Uncertainty principles compared for a quadratic-plus-cubic potential in three dimensions

(a) A particle in three dimensions has H = −∇² + V with V = r³/4 − r² (ħ²/2m = 1). E₀ is its lowest energy with angular momentum ℓ = 1. Find which inequalities for the kinetic energy T bound E₀, and how well.
(b) As in (a), with V = 2r³ − r².

Bounds are rounded outwards (lower ones down, upper ones up). Gaps and percentages come from the rounded numbers as printed.

(a) Writing ψ = rYf(r), with Y a spherical harmonic, makes f a radial function in 5 dimensions, with ∇²f = f″ + 4f′/r and weight r⁴.

The radial field r^q has divergence (q + 4)r^(q − 1), so Cauchy–Schwarz gives 4T⟨r^(2q)⟩ ≥ (q + 4)²⟨r^(q − 1)⟩². The power means ⟨r^k⟩^(1/k) grow with k.

Hardy, q = −1. T ≥ (9/4)⟨1/r²⟩, so H ≥ U = r³/4 − r² + 9/(4r²), and
  r²(U + 25/12) = r⁵/4 − r⁴ + 25r²/12 + 9/4 = r(r − 11/4)²(r²/4 + 3r/8 + 11/64) + (37/192)(r − 3993/1184)² + 141189/2424832 ≥ 0
gives E₀ ≥ −25/12 > −2.09.

Coulomb, q = 0. With s = 1/⟨1/r⟩, T ≥ 4/s². But ⟨r²⟩ ≥ s² points the wrong way for −r², so the minimum of s³/4 − s² + 4/s², about −1.843, is not shown to be a bound.

Heisenberg, q = 1. With s = √⟨r²⟩, T ≥ 25/(4s²), while ⟨r³⟩ ≥ s³ and ⟨r²⟩ = s². So ⟨H⟩ ≥ F = s³/4 − s² + 25/(4s²), and
  s²(F + 79/50) = s⁵/4 − s⁴ + 79s²/50 + 25/4 = (s − 29/10)²(s³/4 + 9s²/20 + 203s/400 + 739/1000) + 29s/1600 + 3501/100000 ≥ 0
gives E₀ ≥ −79/50 = −1.58.

Upper bound. The mean energy of any trial state is at least E₀. The state f = e^(−a²r²/2) has ⟨rⁿ⁺²⟩/⟨rⁿ⟩ = (n + 5)/(2a²) and ⟨r⟩ = 8/(3√π·a), and kinetic energy 5a²/2. So ⟨H⟩ = 5a²/2 + 2/(√π·a³) − 5/(2a²), which has a minimum near a = 0.600, and a = 3/5 gives E₀ ≤ 9/10 + 250/(27√π) − 125/18 < −0.82.

A more flexible state does better. Take f = (1 + r/2)φ with φ = r⁵ e^(−3r), so that f′/φ = 5/r − 3r/2. Averaging over the normalized φ², ⟨rⁿ⁺¹⟩/⟨rⁿ⟩ = (n + 15)/6, so ⟨1/r²⟩ = 18/91, ⟨r⟩ = 5/2, ⟨r²⟩ = 20/3, ⟨r³⟩ = 170/9 and ⟨r⁵⟩ = 1615/9. Then
  norm = ⟨r²/4 + r + 1⟩ = 5/3 + 5/2 + 1 = 31/6
  kinetic = ⟨9r²/4 − 15 + 25/r²⟩ = 15 − 15 + 450/91 = 450/91
  potential = ⟨r⁵/16 − 3r³/4 − r²⟩ = 1615/144 − 85/6 − 20/3 = −1385/144
and E₀ ≤ (450/91 − 1385/144)/(31/6) < −0.90.

So −1.58 ≤ E₀ ≤ −0.90, a gap of 50% of the height above the bottom of the well (1.37). Numerically (uncertified) E₀ ≈ −0.998. On the same scale the lower bounds −2.09 and −1.58 miss it by 80% and 42%, and the upper bounds −0.82 and −0.90 by 13% and 7.2%.

(b) Hardy, q = −1. T ≥ (9/4)⟨1/r²⟩, so H ≥ U = 2r³ − r² + 9/(4r²), and
  r²(U − 16/5) = 2r⁵ − r⁴ − 16r²/5 + 9/4 = (r − 1)²(2r³ + 3r² + 4r + 1) + (4/5)(r − 5/4)² ≥ 0
gives E₀ ≥ 16/5 = 3.2.

Coulomb, q = 0. With s = 1/⟨1/r⟩, T ≥ 4/s². But ⟨r²⟩ ≥ s² points the wrong way for −r², so the minimum of 2s³ − s² + 4/s², about 4.741, is not shown to be a bound.

Heisenberg, q = 1. With s = √⟨r²⟩, T ≥ 25/(4s²), while ⟨r³⟩ ≥ s³ and ⟨r²⟩ = s². So ⟨H⟩ ≥ F = 2s³ − s² + 25/(4s²), and
  s²(F − 101/16) = 2s⁵ − s⁴ − 101s²/16 + 25/4 = (s − 5/4)²(2s³ + 4s² + 55s/8 + 151/128) + (441/128)(s − 95/84)² ≥ 0
gives E₀ ≥ 101/16 > 6.312.

Upper bound. The state f = e^(−a²r²/2) has ⟨rⁿ⁺²⟩/⟨rⁿ⟩ = (n + 5)/(2a²) and ⟨r⟩ = 8/(3√π·a), and kinetic energy 5a²/2. So ⟨H⟩ = 5a²/2 + 16/(√π·a³) − 5/(2a²), which has a minimum near a = 1.33, and a = 4/3 gives E₀ ≤ 40/9 + 27/(4√π) − 45/32 < 6.847.

So 6.312 ≤ E₀ ≤ 6.847, a gap of 7.8% of the height above the bottom of the well (6.85). Numerically (uncertified) E₀ ≈ 6.8161. On the same scale the lower bounds 3.200 and 6.312 miss it by 53% and 7.4%, and the upper by 0.45%.